Hydrogen in a spherical cavity with a harmonic potential: hypervirial bounds

In atomic units, H = −½∇² − 1/r + 0.0002r² acts in the 3D continuum region r < 10, with ψ = 0 at r = 10. Use moments of the density to locate E, the lowest level with ℓ = 3, and its force on the wall at r = R = 10, meaning −∂E/∂R at fixed potential. Levels are counted within that sector.

Bounds, including intermediate ones, are rounded outwards (lower ones down, upper ones up), and the e at which the search starts is rounded down. Gaps come from the printed numbers.

With r = 10x and e = 200E, u = r × (radial function) obeys −u″ + Qu = eu, where Q = 12/x² − 20/x + 4x². Let ∫u² dx = 1 and w = u′(1)². For g(0) = 0, the commutator with g∂ + ∂g gives ⟨Dg⟩ = g(1)w, where Dg = ½g‴ + 2(e − Q)g′ − Q′g. So
  g = x: w = 2e + 20⟨1/x⟩ − 16⟨x²⟩
  g = x²: w = 4e⟨x⟩ − 24⟨1/x⟩ + 60 − 24⟨x³⟩
  g = x³: w = 6e⟨x²⟩ − 45 + 100⟨x⟩ − 32⟨x⁴⟩
  g = x⁴: w = 8e⟨x³⟩ − 60⟨x⟩ + 140⟨x²⟩ − 40⟨x⁵⟩
  g = x⁵: w = 10e⟨x⁴⟩ − 66⟨x²⟩ + 180⟨x³⟩ − 48⟨x⁶⟩
  g = x⁶: w = 12e⟨x⁵⟩ − 60⟨x³⟩ + 220⟨x⁴⟩ − 56⟨x⁷⟩
  g = x⁷: w = 14e⟨x⁶⟩ − 39⟨x⁴⟩ + 260⟨x⁵⟩ − 64⟨x⁸⟩
  g = x⁸: w = 16e⟨x⁷⟩ + 300⟨x⁶⟩ − 72⟨x⁹⟩
If Dg > 0 inside and g(1) ≤ 0, the two sides have opposite signs, so no level has that e. Dg is linear in e, so checking two energies excludes all between. The windows below are placed knowing the levels, from local-energy bounds.

The term 0.0002r² is at least 0. Removing the wall at r = 10 lowers every level, to the Coulomb level n = 3 + 1 = 4, so E ≥ −1²/(2·4²) = −0.03125. The search therefore starts at e = −7.

g = x − 2x² + x³ has g(1) = 0 and
  x·Dg = e(2x − 8x² + 6x³) + 68 − 165x + 100x² − 16x³ + 48x⁴ − 32x⁵.
At e = −7 that is 68 − 179x + 156x² − 58x³ + 48x⁴ − 32x⁵, whose coefficients of x^j(1 − x)^(5 − j) are 68, 161, 120, 16, 24, 3.
At e = 0 that is 68 − 165x + 100x² − 16x³ + 48x⁴ − 32x⁵, which stays above 0.95 on 0 < x < 1, coming closest near x = 0.82.
This excludes −7 ≤ e ≤ 0.

g = x − 4x³ + 3x⁴ has g(1) = 0 and
  x·Dg = e(2x − 24x³ + 24x⁴) + 20 + 180x − 580x² + 404x³ + 128x⁵ − 120x⁶.
At e = 0 that is 20 + 180x − 580x² + 404x³ + 128x⁵ − 120x⁶, which stays above 7.7 on 0 < x < 1, coming closest near x = 0.71.
At e = 5 that is 20 + 190x − 580x² + 284x³ + 120x⁴ + 128x⁵ − 120x⁶, which stays above 2.3 on 0 < x < 1, coming closest near x = 0.71.
This excludes 0 ≤ e ≤ 5.

g = x − 8x² + 31x³ − 56x⁴ + 45x⁵ − 13x⁶ has g(1) = 0 and
  x·Dg = e(2x − 32x² + 186x³ − 448x⁴ + 450x⁵ − 156x⁶) + 212 − 1875x + 6460x² − 10826x³ + 9072x⁴ − 3852x⁵ + 2240x⁶ − 2160x⁷ + 728x⁸.
At e = 5 that is 212 − 1865x + 6300x² − 9896x³ + 6832x⁴ − 1602x⁵ + 1460x⁶ − 2160x⁷ + 728x⁸, which stays above 2 on 0 < x < 1, coming closest near x = 0.38.
At e = 12 that is 212 − 1851x + 6076x² − 8594x³ + 3696x⁴ + 1548x⁵ + 368x⁶ − 2160x⁷ + 728x⁸, which stays above 0.26 on 0 < x < 1, coming closest near x = 0.66.
This excludes 5 ≤ e ≤ 12.

g = 2x − 30x² + 198x³ − 693x⁴ + 1344x⁵ − 1442x⁶ + 800x⁷ − 179x⁸ has g(1) = 0 and
  x·Dg = e(4x − 120x² + 1188x³ − 5544x⁴ + 13440x⁵ − 17304x⁶ + 11200x⁷ − 2864x⁸) + 760 − 10710x + 61380x² − 185756x³ + 329160x⁴ − 354776x⁵ + 235720x⁶ − 118212x⁷ + 80752x⁸ − 51200x⁹ + 12888x¹⁰.
At e = 33 that is 760 − 10578x + 57420x² − 146552x³ + 146208x⁴ + 88744x⁵ − 335312x⁶ + 251388x⁷ − 13760x⁸ − 51200x⁹ + 12888x¹⁰, which stays above 0.73 on 0 < x < 1, coming closest near x = 0.77.
At e = 43 that is 760 − 10538x + 56220x² − 134672x³ + 90768x⁴ + 223144x⁵ − 508352x⁶ + 363388x⁷ − 42400x⁸ − 51200x⁹ + 12888x¹⁰, which stays above 0.85 on 0 < x < 1, coming closest near x = 0.47.
This excludes 33 ≤ e ≤ 43.

Local-energy bounds show that the lowest level is the only one between e = 12 and 33, with the next Δ ≈ 52.7 higher. For each degree of g, linear programs extend chains of excluded windows inwards from those two values until the steps become small, each aimed part of the way to the known level and checked exactly. On what is left, any g with g(1) = 1 puts w between the extremes of Dg.
degree | new windows | e ≥ | e ≤ | gap/Δ | w ≥ | w ≤ | seconds
4 | 0 | 12 | 33 | 0.40 | 47 | 95 | 0.07
6 | 2 | 14 | 33 | 0.36 | 53 | 94 | 0.1
8 | 11 | 18.1 | 21.0 | 0.055 | 61.3 | 67.6 | 0.3
10 | 11 | 19.29 | 19.60 | 0.0059 | 63.91 | 64.56 | 0.4
12 | 10 | 19.408 | 19.431 | 4.4e-4 | 64.156 | 64.204 | 0.5
14 | 12 | 19.4198 | 19.4212 | 2.7e-5 | 64.1805 | 64.1835 | 0.7
The best of these give 0.0970990 ≤ E ≤ 0.0971060, and the force w/(2R³) = w/2000 lies between 0.0320902 and 0.0320918.

The eigenfunction has e ≈ 19.42, ⟨1/x⟩ ≈ 1.620, ⟨x⟩ ≈ 0.6500 and ⟨x²⟩ ≈ 0.4408 (uncertified), so the first relation reads w ≈ 38.84 + 32.40 − 7.05 ≈ 64.2.